4 to 32 fermions held together by springs and Coulomb repulsion in two dimensions

N identical fermions move in the two-dimensional continuum at zero total momentum, with H = Σpᵢ²/2m + Σv(rᵢⱼ) over all pairs and v(r) = r² + 3/r. Units are ħ = m = 1. They have three spin states. Bound the bottom E of the spectrum when these hold 2 + 1 + 1, 5 + 5 + 1, 10 + 7 + 6 or 15 + 14 + 3 particles.

Bounds are rounded outwards (lower ones down, upper ones up). Gaps come from the printed numbers.

Pairs. At zero total momentum H is the sum over pairs of ap² + v with a = 2/N (Hall–Post), so an even pair is above that operator's lowest even level, and an odd pair above its lowest odd one. Even pairs outnumber odd ones by at most Σ(column − row) over the Young diagram whose columns are the spin populations.
Stars. H is also half the sum, over each choice of a central particle, of the others moving independently around it in ap² + v with a = 1/(N − 1) (Lévy-Leblond). They must fill its levels by Pauli's rule. Let Fₙ be the sum of the lowest n states; labels such as 1p count the levels within a partial wave. A spin state with n particles then contributes [(N − n)Fₙ + nFₙ₋₁]/2.
Upper bounds come from determinants of oscillator orbitals, the lowest being exp(−r²/2s), filled in the order x, y, xx, xy, …. With Q quanta, their internal kinetic energy is (Q + (N − 1))/2s, and their potential energy is a sum of Talmi integrals Iₖ, the means of v in the densities r²ᵏ exp(−r²/2s). As v is convex in r², any tangent α + λr² lies below it, and that solvable problem bounds E from the same side (envelope theory).

N = 2 + 1 + 1. At a = 1/2 the even and odd levels are at least 5.126 and 5.541. The diagram gives 2, so at least 2 of the 6 pairs are odd, and E ≥ 4 × 5.126 + 2 × 5.541 ≥ 31.58. At a = 1/3 the lowest states are at or above 4.913 (1s) and 5.189 (1p ×2), so E ≥ F₂ + 4 F₁ = 1 × 10.102 + 4 × 4.913 ≥ 29.75. The determinant has Q = 1 and ⟨H⟩ = 2/s + 4I₀ + 2I₁. At s = 0.808, I₀, I₁, … ≈ 5.799, 5.323, so ⟨H⟩ ≈ 2.48 + 33.84 and E ≤ 36.32. The tangent at r = 1.3 has α ≈ 3.462 and λ ≈ 0.3173, so E ≥ 6α + 4√(8λ) ≥ 27.14.

N = 5 + 5 + 1. At a = 2/11 the even and odd levels are at least 4.660 and 4.809. The diagram gives −13, so at least 34 of the 55 pairs are odd, and E ≥ 21 × 4.660 + 34 × 4.809 ≥ 261.3. At a = 1/10 the lowest states are at or above 4.474 (1s), 4.554 (1p ×2) and 4.777 (1d ×2), so E ≥ 6 F₅ + 5 F₄ + 5 F₁ = 6 × 23.136 + 5 × 18.359 + 5 × 4.474 ≥ 252.9. The determinant has Q = 12 and ⟨H⟩ = 11/s + (1017/64)I₀ + (455/16)I₁ − (77/32)I₂ + (159/16)I₃ + (201/64)I₄. At s = 0.472, I₀, I₁, … ≈ 6.417, 4.624, 4.884, 5.486, 6.216, so ⟨H⟩ ≈ 23.3 + 295.8 and E ≤ 319.1. The tangent at r = 1.3 has α ≈ 3.462 and λ ≈ 0.3173, so E ≥ 55α + 22√(22λ) ≥ 248.5.

N = 10 + 7 + 6. At a = 2/23 the even and odd levels are at least 4.437 and 4.507. The diagram gives −62, so on average at least 157.5 of the 253 pairs are odd, and E ≥ 95.5 × 4.437 + 157.5 × 4.507 ≥ 1133. At a = 1/22 the lowest states are at or above 4.298 (1s), 4.334 (1p ×2), 4.438 (1d ×2), 4.601 (1f ×2), 4.811 (1g ×2) and 5.047 (2s), so E ≥ 6.5 F₁₀ + 5 F₉ + 8 F₇ + 12 F₆ + 3 F₅ = 6.5 × 45.713 + 5 × 40.666 + 8 × 31.044 + 12 × 26.443 + 3 × 21.842 ≥ 1131. The determinant has Q = 39 and ⟨H⟩ = 30.5/s + ⟨V⟩. At s = 0.364, ⟨H⟩ ≈ 84 + 1364 and E ≤ 1448. The tangent at r = 1.26 has α ≈ 3.571 and λ ≈ 0.2501, so E ≥ 253α + 61√(46λ) ≥ 1110.

N = 15 + 14 + 3. At a = 1/16 the even and odd levels are at least 4.361 and 4.411. The diagram gives −179, so on average at least 337.5 of the 496 pairs are odd, and E ≥ 158.5 × 4.361 + 337.5 × 4.411 ≥ 2179. At a = 1/31 the lowest states are at or above 4.240 (1s), 4.266 (1p ×2), 4.340 (1d ×2), 4.458 (1f ×2), 4.614 (1g ×2), 4.799 (1h ×2), 4.870 (2s), 4.897 (2p ×2) and 4.977 (2d ×2), so E ≥ 8.5 F₁₅ + 16.5 F₁₄ + 7 F₁₃ + 14.5 F₃ + 1.5 F₂ = 8.5 × 68.835 + 16.5 × 63.858 + 7 × 58.961 + 14.5 × 12.772 + 1.5 × 8.506 ≥ 2249. The determinant has Q = 78 and ⟨H⟩ = 54.5/s + ⟨V⟩. At s = 0.291, ⟨H⟩ ≈ 187.3 + 2666.8 and E ≤ 2855. The tangent at r = 1.28 has α ≈ 3.516 and λ ≈ 0.2847, so E ≥ 496α + 109√(64λ) ≥ 2209.

Summary. The first bound puts every pair in the even level. The gap is between the best lower bound and the upper one, relative to the trial state's kinetic energy.
N | no Pauli rule | parity | stars | envelope | upper bound | gap
2 + 1 + 1 | 30.75 | 31.58 | 29.75 | 27.14 | 36.32 | 191% (parity)
5 + 5 + 1 | 256.3 | 261.3 | 252.9 | 248.5 | 319.1 | 248% (parity)
10 + 7 + 6 | 1122 | 1133 | 1131 | 1110 | 1448 | 375% (parity)
15 + 14 + 3 | 2163 | 2179 | 2249 | 2209 | 2855 | 324% (stars)